Handy–Bessis bounds for the well 0.5 exp(3x) + 2 exp(−x)

A particle on the whole line has H = p² + V, with V = 0.5 exp(3x) + 2 exp(−x) and ħ = 2m = 1. Bound the lowest level, E₀.

Bounds are rounded outwards (lower ones down, upper ones up). Widths and widening factors come from the printed numbers.

In z = eˣ the potential is 0.5z³ + 2z⁻¹, and a prime is d/dx = z d/dz. The lowest state has no node, so μₜ = ∫zᵗψ dx are the moments of a positive measure. For a test function h, (H − E)h = R with
  R = −h″ + (0.5z³ + 2z⁻¹ − E)h.
At E = E₀, ∫Rψ dx = 0. Taking h = zᵗ for any integer t gives
  0.5μₜ₊₃ − [t² + E]μₜ + 2μₜ₋₁ = 0
With μ₀ = 1, in terms of E, μ₁, μ₋₁ and μ₂,
  μ₃ = 2E − 4μ₋₁
  μ₋₂ = 0.5μ₋₁ + 0.5Eμ₋₁ − 0.25μ₂
  μ₄ = −4 + 2μ₁ + 2Eμ₁
  μ₋₃ = −0.25μ₁ + μ₋₁ + 1.25Eμ₋₁ + 0.25E²μ₋₁ − 0.5μ₂ − 0.125Eμ₂

Their Hankel matrix must be positive, also when weighted by z. Where that fails, some h has R > 0, which the integral above forbids at E₀. At E = 3.6,
  h = 2000z² − 15000z + 33700 − 11300z⁻¹ + 1600z⁻² − 60z⁻³ + z⁻⁴
  h″ = 8000z² − 15000z − 11300z⁻¹ + 6400z⁻² − 540z⁻³ + 16z⁻⁴
  R = 1000z⁵ − 7500z⁴ + 16850z³ − 20850z² + 73800z − 151350 + 119380.5z⁻¹ − 34760z⁻² + 3956z⁻³ − 139.6z⁻⁴ + 2z⁻⁵
R is positive for z > 0, with minimum 290 at z ≈ 1.06. As h > 0 too, the local energy E + R/h exceeds E, and E₀ > 3.6 (Barta).
At E = 6,
  h = 2000z³ − 23000z² + 100000z − 170700 + 77000z⁻¹ − 14700z⁻² + 1400z⁻³ − 60z⁻⁴ + z⁻⁵
  h″ = 18000z³ − 92000z² + 100000z + 77000z⁻¹ − 58800z⁻² + 12600z⁻³ − 960z⁻⁴ + 25z⁻⁵
  R = 1000z⁶ − 11500z⁵ + 50000z⁴ − 115350z³ + 272500z² − 753350z + 1224900 − 880430z⁻¹ + 301000.5z⁻² − 50400z⁻³ + 4120z⁻⁴ − 151z⁻⁵ + 2z⁻⁶
R is positive for z > 0, with minimum 280 at z ≈ 0.405. Here h changes sign at z ≈ 0.259 and 2.96. Kept only where h < 0, so that hR < 0, the test function is a trial state of energy below E, so E₀ < 6.
The table has the best bounds found as more moments are used, each with an exactly checked h. Diagonalization guides the search for E. The interval's width is relative to the first excitation energy, E₁ − E₀ ≈ 4.14.

moments | matrix size | E₀ | width | seconds
z⁻² to z² | 3 | ≥ 1.4 | — | 0.02
z⁻³ to z³ | 4 | ≥ 2.7 | — | 0.02
z⁻⁴ to z⁴ | 5 | ≥ 2.7 | — | 0.03
z⁻⁵ to z⁵ | 6 | [3.8, 41.3] | 9.1 | 0.07
z⁻⁶ to z⁶ | 7 | [3.8, 5.7] | 0.46 | 0.05
z⁻⁷ to z⁷ | 8 | [4.12, 5.6] | 0.36 | 0.05
z⁻⁸ to z⁸ | 9 | [4.21, 5.1] | 0.21 | 0.08
z⁻¹⁰ to z¹⁰ | 11 | [4.43, 4.72] | 0.070 | 0.08
z⁻¹² to z¹² | 13 | [4.511, 4.586] | 0.018 | 0.1
z⁻¹⁴ to z¹⁴ | 15 | [4.530, 4.552] | 0.0053 | 0.2
z⁻¹⁶ to z¹⁶ | 17 | [4.5365, 4.5428] | 0.0015 | 0.2

With moments from z⁻¹⁰ to z¹⁰: leaving out the matrix weighted by z widens the interval to [4.41, 4.78], by a factor of 1.3.